Replacing an exponential by a rational function for an exponential well in three dimensions

(a) A particle in three dimensions has H = −∇² + V with V = 2/r − 20e^(−r) (ħ²/2m = 1). E₀ is its lowest energy with angular momentum ℓ = 1. Enclose E₀ using only rational arithmetic for the lower bound.
(b) As in (a), with V = 2/r − 150e^(−r).

Bounds are rounded outwards (lower ones down, upper ones up). Gaps and percentages come from the rounded numbers as printed.

(a) Writing ψ = rYf(r), with Y a spherical harmonic, makes f a radial function in 5 dimensions, with ∇²f = f″ + 4f′/r and weight r⁴.

For real W(r), integrating ‖f′ + Wf‖² by parts gives H = A†A + U, with A = d/dr + W and U = V + div W − W², where div W = W′ + 4W/r (it is enough to treat f that vanish near r = 0). As A†A ≥ 0, E₀ ≥ inf U, and a number lies under U if the difference can be written with no negative term. Cutting the series of e^r makes the well deeper, so V may be replaced by a rational function under it.

With V ≥ 2/r − 20/(1 + r) and W = 1,
  div W − W² = −(r − 4)/r
  r(r + 1)(U + 31/6) = 25r²/6 − 59r/6 + 6 = (25/6)(r − 6/5)² + r/6 ≥ 0
so E₀ ≥ −31/6 > −5.17.

With V ≥ 2/r − 20/(1 + r + r²/2) and W = 3/2,
  div W − W² = −3(3r − 8)/(4r)
  r(r² + 2r + 2)(U + 5/2) = r³/4 + 17r²/2 − 47r/2 + 16 = (r − 4/3)²(r/4 + 9) + r²/6 + r/18 ≥ 0
so E₀ ≥ −5/2 = −2.5.

With V ≥ 2/r − 20/(1 + r + r²/2 + r³/6) and W = 4/3,
  div W − W² = −16(r − 3)/(9r)
  r(r³ + 3r² + 6r + 6)(U + 2) = 2r⁴/9 + 8r³ + 70r²/3 − 224r/3 + 44 = r(r − 1)²(2r/9 + 76/9) + 40(r − 187/180)² + 671/810 ≥ 0
so E₀ ≥ −2.

Upper bound. With the true V, f = e^(−ar) has ⟨H⟩ = a² + a − 20(2a/(2a + 1))⁵, least near a = 1.49. For a = 3/2, E₀ ≤ 9/4 + 3/2 − 20(3/4)⁵ = −255/256 < −0.99.

So −2.00 ≤ E₀ ≤ −0.99, a gap of 43% of the kinetic energy (2.34). Numerically (uncertified) E₀ ≈ −1.062. On the same scale the lower bounds −5.17, −2.50 and −2.00 miss it by 176%, 61% and 40%, and the upper by 3.1%.

(b) With V ≥ 2/r − 150/(1 + r) and W = (8r + 1)/(r + 1),
  div W − W² = −2(32r³ − 8r² − 21r − 2)/(r(r + 1)²)
  r(r + 1)²(U + 388/5) = 68r³/5 + 116r²/5 − 132r/5 + 6 = (r − 5/12)²(68r/5 + 518/15) + r/60 + 1/216 ≥ 0
so E₀ ≥ −388/5 = −77.6.

With V ≥ 2/r − 150/(1 + r + r²/2) and W = (55r − 1)/(2(r² + 2r + 2)),
  div W − W² = −(2695r³ − 986r² − 1087r + 16)/(4r(r² + 2r + 2)²)
  r(r² + 2r + 2)²(U + 203/3) = 203r⁵/3 + 818r⁴/3 − 5093r³/12 + 1223r²/6 − 499r/12 + 4 = (r − 1/2)²[(r − 1/4)²(203r/3 + 256) + 709r²/6 + 343r/16] + 4r³/3 + 5r²/12 ≥ 0
so E₀ ≥ −203/3 > −67.7.

Upper bound. With the true V, f = e^(−ar) has ⟨H⟩ = a² + a − 150(2a/(2a + 1))⁵, least near a = 4.47. For a = 9/2, E₀ ≤ 81/4 + 9/2 − 150(9/10)⁵ < −63.8.

So −67.7 ≤ E₀ ≤ −63.8, a gap of 19% of the kinetic energy (20.1). Numerically (uncertified) E₀ ≈ −65.40. On the same scale the lower bounds −77.6 and −67.7 miss it by 61% and 11%, and the upper by 8.0%.